Density-matrix conditions for a C₈H₈ non-Kekulé diradical with one pentagon in the Pariser–Parr–Pople model

The molecule is C₈H₈, with the SMILES [CH2]C([CH2])=C1C=CC=C1. Its eight carbons, numbered in that order, have one π orbital each, and the eight bonds are 1–2–3, 4–5–6–7–8, 2–4 and 4–8. The Hamiltonian is H = −t Σ hᵢⱼ + U Σ nᵢ↑nᵢ↓ + Σ Vᵢⱼ(nᵢ − 1)(nⱼ − 1), where hᵢⱼ = Σσ (c†ᵢσ cⱼσ + h.c.) hops along a bond. Here t = 2.4 eV and U = 11.13 eV. The geometry is idealized as flat, with bonds of 1.4 Å, regular rings, radial bonds from the rings and 120° angles in the chains; 1–2–4–5 is trans. The last sum has each pair of atoms once. At r Å apart, Vᵢⱼ is the Mataga–Nishimoto form U/(1 + Ur/14.4) rounded to 0.01 eV, which at the shortest distances gives 5.35 eV at 1.40 Å, 4.05 eV at 2.265 Å and 3.87 eV at 2.425 Å.

We bound E₀, the lowest energy of this finite lattice model with eight π electrons and any spin, by minimizing ⟨H⟩ under conditions that every two-electron density matrix obeys. The dual solutions are verified in interval arithmetic.

Bounds are rounded outwards (lower ones down, upper ones up). Gaps, gains and their percentages come from the printed numbers.

The Hückel levels are −5.305, −3.611, −1.483, −1.210, 0, 2.773, 3.883 and 4.954 eV, so eight free electrons close a shell below a gap of 1.210 eV. The best determinant found, with Sᶻ = 1, gives E₀ ≤ −11.869 eV and a Lanczos vector of spin 1 over 4900 determinants gives E₀ ≤ −13.287 eV, a correlation energy of 1.418 eV.

Averaged over spin rotations and the symmetry (1↔3, 5↔8, 6↔7), the one- and two-electron density matrices have 583 distinct entries, which fix ⟨H⟩ and are tied by ⟨Σnᵢ⟩ = 8 and ⟨c†c(Σnᵢ − 8)⟩ = 0. Condition D asks for ⟨A†A⟩ ≥ 0 for every combination A of products cc, which gives blocks of 36 singlet and 28 triplet pairs. Alone, it lets all 28 electron pairs take the ground state of two electrons with the one-body terms divided by 7, after the products of charges are expanded. That energy is at least −6.0185 eV for a singlet and −6.0154 eV for a triplet, so E₀ ≥ 110.66 + 28×(−6.0185) = −57.8580 eV. This puts 4.43 electrons in one orbital.

Q does the same for c†c†, and G for c†c less a constant, with 64 charge and 64 spin operators. T1 and T2 ask for ⟨A†A + AA†⟩ ≥ 0 with A made of ccc or of c†cc, in which three-electron terms cancel; T2 has 512 spin-½ and 224 spin-3/2 operators. Symmetry splits the blocks further.

conditions | largest block | seconds | E₀ ≥ | gap/correlation energy
DQ | 21 | 0.5 | −21.820 | 602%
DG | 34 | 1.4 | −14.166 | 62%
DQG | 34 | 1.8 | −13.985 | 49%
DQG + T1 | 85 | 5.2 | −13.574 | 20%
DQG + T2 terms within a bond | 34 | 1.9 | −13.985 | 49%
DQG + T2 terms on any two atoms | 92 | 2.7 | −13.898 | 43%
DQG + T1 + T2 | 260 | 43 | −13.507 | 16%

The optima found violate the missing conditions by these lowest eigenvalues, for A with a unit vector of coefficients over distinct products of spin orbitals.

optimum | Q (singlet, triplet) | G (charge, spin) | T1 (spin ½, 3/2) | T2 (spin ½, 3/2)
D | −3.0, −3.0 | −12, −13 | −3.0, −3.0 | −13, −13
DQ | imposed | −2.7, −1.5 | −0.50, −0.50 | −2.7, −1.7
DG | −0.13, −0.0050 | imposed | −0.14, −0.032 | −0.15, −0.046
DQG | imposed | imposed | −0.027, −0.030 | −0.037, −0.046
DQG + T1 | imposed | imposed | imposed | −0.012, −0.019

A most violated T2 operator at the DQG optimum has 0%, 75% and 25% of its weight on one, two and three atoms. Of the 0.478 eV that T1 and T2 gain together, T1 alone brings 86% and T2 within bonds 0%. Taking one block out of DQG lowers its unrounded bound (in eV) by 6.459 for G's charge block, 0.537 for G's spin block, 0.179 for Q's singlets, 0.153 for D's singlets and 0.011 for D's triplets, and by under 0.001 for Q's triplets. Some of the uncertified optimal moments compare with the symmetry-averaged trial state's as follows.

moment | DQ | DQG | all five | trial state
⟨n₁⟩ | 1.000 | 0.986 | 0.992 | 0.988
⟨n₂⟩ | 1.000 | 0.981 | 0.988 | 0.986
⟨n₄⟩ | 1.001 | 1.000 | 0.981 | 0.945
⟨n₅⟩ | 1.000 | 1.016 | 1.025 | 1.056
⟨n₆⟩ | 1.000 | 1.008 | 0.999 | 0.991
⟨n₁↑n₁↓⟩ | 0.0001 | 0.070 | 0.076 | 0.076
⟨n₂↑n₂↓⟩ | 0.004 | 0.151 | 0.161 | 0.165
⟨n₄↑n₄↓⟩ | 0.028 | 0.133 | 0.136 | 0.121
⟨n₅↑n₅↓⟩ | 0.017 | 0.132 | 0.150 | 0.183
⟨n₆↑n₆↓⟩ | 0.004 | 0.129 | 0.134 | 0.138
⟨h₁₂⟩ | 0.003 | 1.108 | 1.098 | 1.095
⟨h₂₄⟩ | 0.081 | 0.808 | 0.825 | 0.848
⟨h₄₅⟩ | 0.334 | 0.929 | 0.894 | 0.804
⟨h₅₆⟩ | 0.040 | 1.153 | 1.229 | 1.461
⟨h₆₇⟩ | 0.024 | 0.977 | 0.884 | 0.648
⟨S₁·S₂⟩ | −0.00009 | −0.305 | −0.279 | −0.267
⟨S₂·S₄⟩ | −0.016 | −0.161 | −0.154 | −0.152
⟨S₄·S₅⟩ | −0.157 | −0.215 | −0.178 | −0.119
⟨S₅·S₆⟩ | −0.011 | −0.310 | −0.318 | −0.399
natural occupation 3 | 1.013 | 1.532 | 1.601 | 1.846
natural occupation 4 | 1.000 | 1.314 | 1.218 | 1.025
natural occupation 5 | 1.000 | 0.975 | 0.997 | 1.000
natural occupation 6 | 0.999 | 0.161 | 0.174 | 0.142

As the electron number N varies, the first three rungs give these lower bounds.

N | best determinant | trial spin | E₀ ≤ | DQ | DG | DQG | last gap/correlation energy
6 | −11.803 | 1 | −12.996 | −16.947 | −13.629 | −13.512 | 43%
7 | −13.877 | 3/2 | −15.005 | −21.911 | −16.231 | −16.062 | 94%
8 | −11.869 | 1 | −13.287 | −21.820 | −14.166 | −13.985 | 49%
9 | −4.284 | 1/2 | −5.702 | −10.942 | −6.675 | −6.219 | 36%
10 | 8.684 | 0 | 7.202 | 5.228 | 6.145 | 7.041 | 11%